Local energies for the spin-1/2 XXZ model on a tree of five sites

The bonds ⟨ij⟩ are 1–2, 2–3, 2–4, 4–5. H = Σ J [SᵢˣSⱼˣ + SᵢʸSⱼʸ + Δ SᵢᶻSⱼᶻ], in the sector whose total Sᶻ is N below its maximum. Enclose the lowest eigenvalue E₀ for
  (a) N = 2; J = 4 on 1–2, 2–3 and 8 elsewhere; Δ = −1/2
  (b) N = 2; J = 4; Δ = 0
  (c) N = 2; J = 8 on 2–4 and 4 elsewhere; Δ = −2

Bounds are rounded outwards (lower ones down, upper ones up). Percentages come from the rounded numbers as printed.

(a) Turn sites 2 and 5 by π about z, which reverses the sign of the transverse terms (Marshall). No off-diagonal element is positive, so by Perron–Frobenius some ground state is nonnegative and has every symmetry. Up to the site permutation (1 3), the amplitudes (with their weights) are ψ₁ on ↓↓↑↑↑ (2), ψ₂ on ↓↑↓↑↑ (1), ψ₃ on ↓↑↑↓↑ (2), ψ₄ on ↓↑↑↑↓ (2), ψ₅ on ↑↓↑↓↑ (1), ψ₆ on ↑↓↑↑↓ (1), ψ₇ on ↑↑↑↓↓ (1). The weight w counts the configurations that share an amplitude. H is symmetric for the squared norm Σ wψ², and ⟨H⟩ = Σ wψ(Hψ)/Σ wψ². On the amplitudes, H acts as
  (Hψ)₁ = −2ψ₂ − 4ψ₃
  (Hψ)₂ = −4ψ₁ − ψ₂
  (Hψ)₃ = −4ψ₁ + 2ψ₃ − 4ψ₄ − 2ψ₅
  (Hψ)₄ = −4ψ₃ − 2ψ₆
  (Hψ)₅ = −4ψ₃ + ψ₅ − 4ψ₆
  (Hψ)₆ = −4ψ₄ − 4ψ₅ + 3ψ₆ − 4ψ₇
  (Hψ)₇ = −4ψ₆ − ψ₇
The row sums are −6, −5, −8, −6, −7, −9, −5, so E₀ ≥ −9 (Gershgorin).

For any positive ψ, the lowest level is a weighted average of the entry-by-entry ratios Hψ/ψ, as the overlap of ψ with that nonnegative ground state shows. So the least ratio is a lower bound (Barta), while ⟨H⟩ is an upper bound. ψ = (5, 4, 6, 5, 6, 6, 4) gives Hψ = (−32, −24, −40, −36, −42, −42, −28), with ratios of about −6.4, −6, −6.67, −7.2, −7, −7, −7. The least gives E₀ ≥ −36/5 = −7.2, and ⟨H⟩ = (−320 − 96 − 480 − 360 − 252 − 252 − 112)/(50 + 16 + 72 + 50 + 36 + 36 + 16) = −156/23 ≤ −6.7826.

ψ = (11, 8, 15, 14, 17, 18, 13) gives Hψ = (−76, −52, −104, −96, −115, −122, −85), with ratios of about −6.91, −6.5, −6.93, −6.86, −6.76, −6.78, −6.54. The least gives E₀ ≥ −104/15 ≥ −6.9334, and ⟨H⟩ = (−1672 − 416 − 3120 − 2688 − 1955 − 2196 − 1105)/(242 + 64 + 450 + 392 + 289 + 324 + 169) = −6576/965 ≤ −6.8145.

ψ = (54, 38, 73, 67, 80, 83, 57) gives Hψ = (−368, −254, −498, −458, −544, −567, −389), with ratios of about −6.81, −6.68, −6.82, −6.84, −6.8, −6.83, −6.82. The least gives E₀ ≥ −458/67 ≥ −6.8359, and ⟨H⟩ = (−39744 − 9652 − 72708 − 61372 − 43520 − 47061 − 22173)/(5832 + 1444 + 10658 + 8978 + 6400 + 6889 + 3249) = −2693/395 ≤ −6.8177.

Hence −6.8359 ≤ E₀ ≤ −6.8177, a gap of 0.31% of the trial energy's depth below the best unsymmetrized configuration (at −1). Numerically (uncertified) E₀ ≈ −6.8179, so the lower bound has 99% of the slack.

(b) Now
  (Hψ)₁ = −2ψ₂ − 2ψ₃
  (Hψ)₂ = −4ψ₁
  (Hψ)₃ = −2ψ₁ − 2ψ₄ − 2ψ₅
  (Hψ)₄ = −2ψ₃ − 2ψ₆
  (Hψ)₅ = −4ψ₃ − 2ψ₆
  (Hψ)₆ = −4ψ₄ − 2ψ₅ − 2ψ₇
  (Hψ)₇ = −2ψ₆
The row sums are −4, −4, −6, −4, −6, −8, −2, so E₀ ≥ −8.

ψ = (3, 3, 5, 4, 6, 6, 3) gives Hψ = (−16, −12, −26, −22, −32, −34, −12), with ratios of about −5.33, −4, −5.2, −5.5, −5.33, −5.67, −4. The least gives E₀ ≥ −17/3 ≥ −5.6667, and ⟨H⟩ = (−96 − 36 − 260 − 176 − 192 − 204 − 36)/(18 + 9 + 50 + 32 + 36 + 36 + 9) = −100/19 ≤ −5.2631.

ψ = (8, 6, 15, 13, 19, 20, 8) gives Hψ = (−42, −32, −80, −70, −100, −106, −40), with ratios of about −5.25, −5.33, −5.33, −5.38, −5.26, −5.3, −5. The least gives E₀ ≥ −70/13 ≥ −5.3847, and ⟨H⟩ = (−672 − 192 − 2400 − 1820 − 1900 − 2120 − 320)/(128 + 36 + 450 + 338 + 361 + 400 + 64) = −9424/1777 ≤ −5.3033.

ψ = (30, 23, 56, 49, 70, 74, 28) gives Hψ = (−158, −120, −298, −260, −372, −392, −148), with ratios of about −5.27, −5.22, −5.32, −5.31, −5.31, −5.30, −5.29. The least gives E₀ ≥ −149/28 ≥ −5.3215, and ⟨H⟩ = (−9480 − 2760 − 33376 − 25480 − 26040 − 29008 − 4144)/(1800 + 529 + 6272 + 4802 + 4900 + 5476 + 784) ≤ −5.3042.

Hence −5.3215 ≤ E₀ ≤ −5.3042, a gap of 0.33% of the trial energy's depth below the best unsymmetrized configuration (at 0). Numerically E₀ ≈ −5.3044, so the lower bound has 99% of the slack.

(c) Now
  (Hψ)₁ = 2ψ₁ − 2ψ₂ − 4ψ₃
  (Hψ)₂ = −4ψ₁ − 2ψ₂
  (Hψ)₃ = −4ψ₁ + 6ψ₃ − 2ψ₄ − 2ψ₅
  (Hψ)₄ = −2ψ₃ − 2ψ₄ − 2ψ₆
  (Hψ)₅ = −4ψ₃ + 2ψ₅ − 2ψ₆
  (Hψ)₆ = −4ψ₄ − 2ψ₅ + 10ψ₆ − 4ψ₇
  (Hψ)₇ = −4ψ₆ − 2ψ₇
The row sums are −4, −6, −2, −6, −4, 0, −6, so E₀ ≥ −6.

ψ = (4, 6, 3, 5, 3, 4, 6) gives Hψ = (−16, −28, −14, −24, −14, −10, −28), with ratios of about −4, −4.67, −4.67, −4.8, −4.67, −2.5, −4.67. The least gives E₀ ≥ −24/5 = −4.8, and ⟨H⟩ = (−128 − 168 − 84 − 240 − 42 − 40 − 168)/(32 + 36 + 18 + 50 + 9 + 16 + 36) = −870/197 ≤ −4.4162.

ψ = (12, 19, 10, 18, 10, 12, 19) gives Hψ = (−54, −86, −44, −80, −44, −48, −86), with ratios of about −4.5, −4.53, −4.4, −4.44, −4.4, −4, −4.53. The least gives E₀ ≥ −86/19 ≥ −4.5264, and ⟨H⟩ = (−1296 − 1634 − 880 − 2880 − 440 − 576 − 1634)/(288 + 361 + 200 + 648 + 100 + 144 + 361) = −4670/1051 ≤ −4.4433.

ψ = (49, 80, 39, 68, 38, 44, 72) gives Hψ = (−218, −356, −174, −302, −168, −196, −320), with ratios of about −4.45, −4.45, −4.46, −4.44, −4.42, −4.45, −4.44. The least gives E₀ ≥ −58/13 ≥ −4.4616, and ⟨H⟩ = (−21364 − 28480 − 13572 − 41072 − 6384 − 8624 − 23040)/(4802 + 6400 + 3042 + 9248 + 1444 + 1936 + 5184) ≤ −4.4464.

Hence −4.4616 ≤ E₀ ≤ −4.4464, a gap of 0.62% of the trial energy's depth below the best unsymmetrized configuration (at −2). Numerically E₀ ≈ −4.4465, so the lower bound has over 99% of the slack.